Combining N-representability conditions on a budget: the valence electrons of AlN²⁺ at 2.30 Å

AlN²⁺, with its nuclei 2.30 Å apart along z. We keep 6 electrons in 8 localized ROHF/cc-pVDZ orbitals of the triplet, and freeze the other 12. Filled in the mean field: 1 = s(N), 2 = σ(Al–N). Half filled: 3 = px(N), 4 = py(N). Empty: 5 = px(Al), 6 = py(Al), 7 = σ*(Al–N), 8 = pz(Al).

H = Σ h_pq E_pq + ½ Σ (pq|rs)(E_pq E_rs − δ_qr E_ps), where E_pq = a_p†a_q + b_p†b_q, and a and b annihilate up and down electrons. Our bounds are for this finite model, defined by these rounded integrals, with h_pq = h_qp, (pq|rs) = (qp|rs) = (rs|pq) and all others zero. Repulsion integrals under 8 were replaced by their mean field. All energies are in millihartree.
h11 = −4129, h22 = −2726, h33 = −3702, h44 = −3702, h55 = −1782, h66 = −1782, h77 = −3268, h88 = −1782, h12 = −198, h17 = 61, h18 = 182, h27 = 679, h28 = −224, h35 = 117, h46 = 117, h78 = −40
(11|11) = 706, (11|22) = 359, (11|33) = 697, (11|44) = 697, (11|55) = 203, (11|66) = 203, (11|77) = 587, (11|88) = 210, (22|22) = 386, (22|33) = 354, (22|44) = 354, (22|55) = 298, (22|66) = 298, (22|77) = 373, (22|88) = 298, (33|33) = 746, (33|44) = 670, (33|55) = 206, (33|66) = 203, (33|77) = 568, (33|88) = 210, (44|44) = 746, (44|55) = 203, (44|66) = 206, (44|77) = 568, (44|88) = 210, (55|55) = 312, (55|66) = 277, (55|77) = 237, (55|88) = 281, (66|66) = 312, (66|77) = 237, (66|88) = 281, (77|77) = 546, (77|88) = 238, (88|88) = 332
(12|12) = 36, (13|13) = 142, (14|14) = 142, (17|17) = 107, (18|18) = 10, (23|23) = 12, (24|24) = 12, (25|25) = 45, (26|26) = 45, (27|27) = 113, (28|28) = 48, (34|34) = 38, (37|37) = 29, (47|47) = 29, (56|56) = 18, (57|57) = 21, (58|58) = 20, (67|67) = 21, (68|68) = 20, (78|78) = 13
(11|12) = 11, (11|17) = 11, (11|18) = −62, (11|27) = −191, (11|28) = 46, (11|35) = −45, (11|46) = −45, (11|78) = 30, (22|12) = 27, (22|17) = −40, (22|27) = −10, (22|28) = 39, (22|78) = 15, (33|12) = 20, (33|18) = −62, (33|27) = −181, (33|28) = 46, (33|35) = −49, (33|46) = −42, (33|78) = 32, (44|12) = 20, (44|18) = −62, (44|27) = −181, (44|28) = 46, (44|35) = −42, (44|46) = −49, (44|78) = 32, (55|17) = −24, (55|18) = 8, (55|27) = 50, (55|35) = 8, (66|17) = −24, (66|18) = 8, (66|27) = 50, (66|46) = 8, (77|12) = 20, (77|17) = −14, (77|18) = −45, (77|27) = −145, (77|28) = 39, (77|35) = −30, (77|46) = −30, (77|78) = 27, (88|12) = 8, (88|17) = −27, (88|18) = 11, (88|27) = 41, (88|28) = −25, (88|78) = −15
(12|17) = −59, (12|27) = −9, (12|28) = 11, (12|78) = 11, (13|15) = −14, (13|23) = 8, (13|25) = 11, (13|38) = −15, (14|16) = −14, (14|24) = 8, (14|26) = 11, (14|48) = −15, (17|78) = −14, (18|27) = 28, (23|37) = −16, (24|47) = −16, (25|57) = 30, (26|67) = 30, (27|28) = −13, (27|35) = 21, (27|46) = 21, (27|78) = −13, (28|78) = 20

What is the best lower bound on the energy E of the lowest triplet that we can find, if the conditions that we add to P, Q and G may cost 2500 in all? The variational 2-RDM (two-electron reduced density matrix) lower bound, or bootstrap, is a semidefinite program. Its unknowns are the one- and two-body moments (expectation values), and it minimizes ⟨H⟩ under conditions that the true state meets. The moments that it finds, the minimizer, need not be those of any state. They can be taken real, and averaged over spin rotations and the changes of orbitals' signs that leave H unchanged. For an open shell, averaging over rotations makes the program smaller but the bound weaker. We start with the sum rules ⟨N⟩ = 6, ⟨E_pq N⟩ = 6⟨E_pq⟩ and ⟨S²⟩ = 2, and with ⟨O†O⟩ ≥ 0 for every O that removes two electrons (the P condition), adds two (Q) or moves one (G).

For orbital 1, say, α1 = a1†a1, β1 = b1†b1, α1′ = 1 − α1, n1 = E11, m1 = 2 − n1, q1 = n1 − 1, S1 is its spin, and z1 and s1 project on zero and single occupation. A configuration lists the number of electrons in each orbital. The upper bound comes from a trial state, here the lowest triplet eigenvector, at −14202.505. Its main configurations, with their weights rounded down, are 22110000 74.4%, 21110010 9.5%, 20110020 4.5%, 21110001 2.2%, 20110011 2.0%, 11110011 1.8%. Numbers are computed in floating point unless they are called proved. Proved bounds are rounded outwards. Unproved energies and gains can be off by 1 in their last digit, as we round them so that they add up. Working uses the printed numbers, an expectation value given without working uses the unrounded moments, and a 0 may be a small number rounded.

P, Q and G give −14224.445, which leaves a gap of 21.940. We show a few of the moments, rounded, in units of 10⁻³. We mostly pick ones that differ a lot from the trial state's, or that a test below depends on.
moment | meaning | trial state | minimizer
q3 | excess electrons in px(N) | −5 | −39
z1 | s(N) empty | 7 | 26
q3q4 | excess electrons in px(N) times excess electrons in py(N) | 0 | −22
S1·S4 | spin correlation of s(N) and py(N) | 8 | 15
S2·S7 | spin correlation of σ(Al–N) and σ*(Al–N) | 1 | −32
S3·S7 | spin correlation of px(N) and σ*(Al–N) | 7 | 36
E72 | an electron from σ(Al–N) to σ*(Al–N) | −134 | −127
Against the trial state, the minimizer changes the terms of H that move no electrons by +24.05. Among the others, it saves most on moving an electron from σ(Al–N) to σ*(Al–N) (−14.53), then a pair from s(N) to σ*(Al–N) (−7.17), then a pair from σ(Al–N) to σ*(Al–N) (−5.77).

Erdahl's T1 condition is ⟨O†O + OO†⟩ ≥ 0 for any sum O of products of three annihilators. The three-body terms cancel. T2 is like T1, but for products of a creator followed by two annihilators. The negative eigenvalues of the whole T1 matrix, over spin orbitals, add up to −423 in those units, with most weight on products of the orbitals 237 (11%), 247 (11%), 137 (7%) and 147 (7%). Those of T2 add up to −1757, led by 2†27 (4%), 2†23 (3%), 2†24 (3%) and 2†17 (3%).

To find the numbered tests, we scan thousands of simple inequalities at the minimizer, and pick a few that it breaks, favouring short ones with a large estimated gain.

(1) The spin of py(N) can couple to s(N) only while that holds one electron, and S1·S4 is −¾ in a singlet and ¼ in a triplet. So S1·S4 ≤ ¼ s1.
⟨¼ s1 − S1·S4⟩ = ¼(31) − 15 = −7.25, which is impossible. The trial state gives 3.7.

(2) X = −q3 − q4, or 2 less the electrons in px(N) and py(N), takes integer values, so X² ≥ X.
⟨X⟩ = ⟨−q3 − q4⟩ = −(−39) − (−39) = 78
⟨X²⟩ = ⟨2 − s3 − s4 + 2 q3q4⟩ = 2000 − 961 − 961 + 2(−22) = 34
⟨½X(X − 1)⟩ = ½(34) − ½(78) = −22, which is impossible. The trial state gives 1.2.

(3) The spin of px(N) can couple to s(N) only while that holds one electron. So S1·S3 ≤ ¼ s1.
⟨¼ s1 − S1·S3⟩ = ¼(31) − 15 = −7.25, which is impossible. The trial state gives 3.7. Mixing in 7.25/10.95 ≈ 66% of the trial state would repair it, so alone it can close at most that much of the gap.

(4) W = S1·S2 − 3 S1·S4 vanishes unless s(N) has an unpaired electron. If only orbital 2 has one too, W ≥ −¾, and if only 4 has, W ≥ −¾. If both have, W is −½ in the quartet and ½ ± ½√13 in the doublets. So, rounding down, W ≥ −(11/8) s1.
⟨(11/8) s1 + S1·S2 − 3 S1·S4⟩ = (11/8)(31) + (−13) − 3(15) ≈ −15.4, which is impossible. The trial state gives 24.4.

T2′ extends T2 by letting each of its two squares add its own single annihilators, on any of the same orbitals, to O. Braces limit O to some orbitals. Three sets in braces give the orbitals for each of O's three factors. We can ask that a few orbitals have a positive reduced density matrix, with only the electron numbers and spins that the other orbitals can complete. Its higher moments are new unknowns, shared with any other condition on those orbitals.
A condition's cost is its number of Lagrange multipliers: one for an equation or inequality, and r(r + 1)/2 for each spin block with r rows, which makes 6304 for P, Q and G. Its least eigenvalue is that of its matrix at the current minimizer, in the moments' units, with a row for each distinct product of operators. Its gain is the rise in the bound when we add it and solve again. A density matrix has a row for each allowed state. Higher moments are chosen to make the least eigenvalue as large as possible, even where kept conditions share them.
These are the candidates, each tried on its own. Some come from the tests. The others are of types drawn at random, with any orbitals picked from many choices for a large estimated gain, at this minimizer or at the one with another candidate added.
condition | cost | least eigenvalue | gain
(a) (3) alone | 1 | – | 0.477
(b) density matrix of {1,2,4} | 104 | −0.96 | 1.563
(c) density matrix of {1,2,7} | 104 | −0.66 | 1.252
(d) density matrices of {1,2,3}, {1,2,7}, {1,3,8} and {1,4,8} | 416 | −1.2 | 4.484
(e) T2′ on {1,2,3} | 606 | −9.2 | 0.703
(f) T2 on {1,2,8}†{3,4}{1,2,8} | 837 | −13 | 3.607
(g) T2 on {1,2,7,8}†{3,4}{1,2,7} | 1476 | −32 | 5.157
(h) T2′ on {1,2,8}†{2,7,8}{1,2,7,8} | 1602 | −14 | 2.649

Do the gains add? We try some pairs.
conditions | cost | sum of their gains | gain together
(a) and (c) | 105 | 1.729 | 1.886
(a) and (d) | 417 | 4.961 | 4.484
(a) and (g) | 1477 | 5.634 | 5.157
(b) and (f) | 941 | 5.170 | 3.767
(b) and (g) | 1580 | 6.720 | 5.363
(c) and (g) | 1580 | 6.409 | 5.799
(c) and (h) | 1706 | 3.901 | 2.990
(d) and (e) | 1022 | 5.187 | 4.484
(d) and (g) | 1892 | 9.641 | 6.205
(d) and (h) | 2018 | 7.133 | 5.374
(e) and (g) | 2082 | 5.860 | 5.157
(f) and (h) | 2439 | 6.256 | 5.113
Of these pairs, (d) and (g) overlap most, by 3.436. (a) and (c) help each other most, by 0.157.

These are all the combinations that fit the budget and leave no room for another candidate.
conditions | cost | sum of their gains | gain together
(a), (b), (c), (d), (e) and (f) | 2068 | 12.086 | 5.216
(a), (b), (c), (d) and (g) | 2101 | 12.933 | 6.219
(a), (b), (c), (d) and (h) | 2227 | 10.425 | 5.676
(a), (b), (c), (e) and (g) | 2291 | 9.152 | 5.952
(a), (b), (c), (e) and (h) | 2417 | 6.644 | 4.713
(a), (b), (f) and (g) | 2418 | 10.804 | 5.432
(a), (c), (f) and (g) | 2418 | 10.493 | 5.962
(a), (d), (e) and (g) | 2499 | 10.821 | 6.205
(a), (f) and (h) | 2440 | 6.733 | 5.113
We keep (a), (b), (c), (d) and (g). Adding up the separate gains would have made the same choice.

The gap is now 15.721. What is still wrong with the minimizer? The unit is now 10⁻⁴.
moment | meaning | trial state | minimizer
q3 | excess electrons in px(N) | −48 | −317
q4 | excess electrons in py(N) | −48 | −317
s3 | px(N) singly occupied | 9940 | 9632
S2·S7 | spin correlation of σ(Al–N) and σ*(Al–N) | 7 | −181
E72 | an electron from σ(Al–N) to σ*(Al–N) | −1338 | −1313
Against the trial state, the minimizer changes the terms of H that move no electrons by +17.84. Among the others, it saves most on moving an electron from σ(Al–N) to σ*(Al–N) (−10.80).

The negative eigenvalues of T1 add up to −1801, led by 237 (11%), 247 (11%), 137 (5%) and 147 (5%). Those of T2 add up to −7741, led by 3†27 (3%), 4†27 (3%), 1†12 (2%) and 7†37 (2%).

(5) This tests the spins and occupations of s(N), px(N) and py(N) with the T1 operators u = a1a3b4 and v = a1b3a4, writing (u,v) for ⟨u†v + vu†⟩.
(u,u) = ⟨α1α3β4 + α1′α3′β4′⟩ = ⟨¼ + ¼ q3 + ¼ q4 − ¼ m1q3 − ¼ m1q4 + ¼ q3q4 + ⅓ S1·S3 − ⅓ S1·S4 − ⅓ S3·S4⟩ = 2500 + ¼(−317) + ¼(−317) − ¼(35) − ¼(35) + ¼(−175) + ⅓(75) − ⅓(75) − ⅓(2298) ≈ 1514
(v,v) = ⟨α1β3α4 + α1′β3′α4′⟩ = ⟨¼ + ¼ q3 + ¼ q4 − ¼ m1q3 − ¼ m1q4 + ¼ q3q4 − ⅓ S1·S3 + ⅓ S1·S4 − ⅓ S3·S4⟩ = 2500 + ¼(−317) + ¼(−317) − ¼(35) − ¼(35) + ¼(−175) − ⅓(75) + ⅓(75) − ⅓(2298) ≈ 1514
(u,v) = ⟨−a3†b4†b3a4⟩ = ⟨⅔ S3·S4⟩ = ⅔(2298) = 1532
For O = u − v, (O,O) = 1514 + 1514 − 2(1532) = −36, which is impossible. The trial state gives 3.8.

Leaving out each addition in turn would lose 0.000, 0.014, 0.000, 0.267 and 1.444. So the density matrix of {1,2,7}, for one, could now be dropped. For comparison, P, Q and G would leave 13.656 with all of T1 at a cost of 15792, or 3.016 with all of T2′ at a cost of 164856.

For the member of the multiplet with Sz = S, which S₊ annihilates, instead of the average over rotations, P, Q and G alone would cost 18200 and leave an energy gap of 8.964.

For the conditions that we kept, the Lagrange multipliers write H as a constant plus terms with nonnegative expectation values (a sum-of-squares certificate, too long to print). Rounding them and the trial state, checking in exact arithmetic and rounding the result outwards proves −14218.226 ≤ E ≤ −14202.504.
Evaluating the certificate in the trial state shows where the remaining gap is, rounded so as to add up: 3.066 in P, 0.658 in Q, 7.998 in G, 0.008 in the density matrix of {1,2,4}, 0.362 in the density matrix of {1,2,7}, 0.707 in the density matrices of {1,2,3}, {1,2,7}, {1,3,8} and {1,4,8} and 2.922 in T2 on {1,2,7,8}†{3,4}{1,2,7}. The other condition has under 0.001.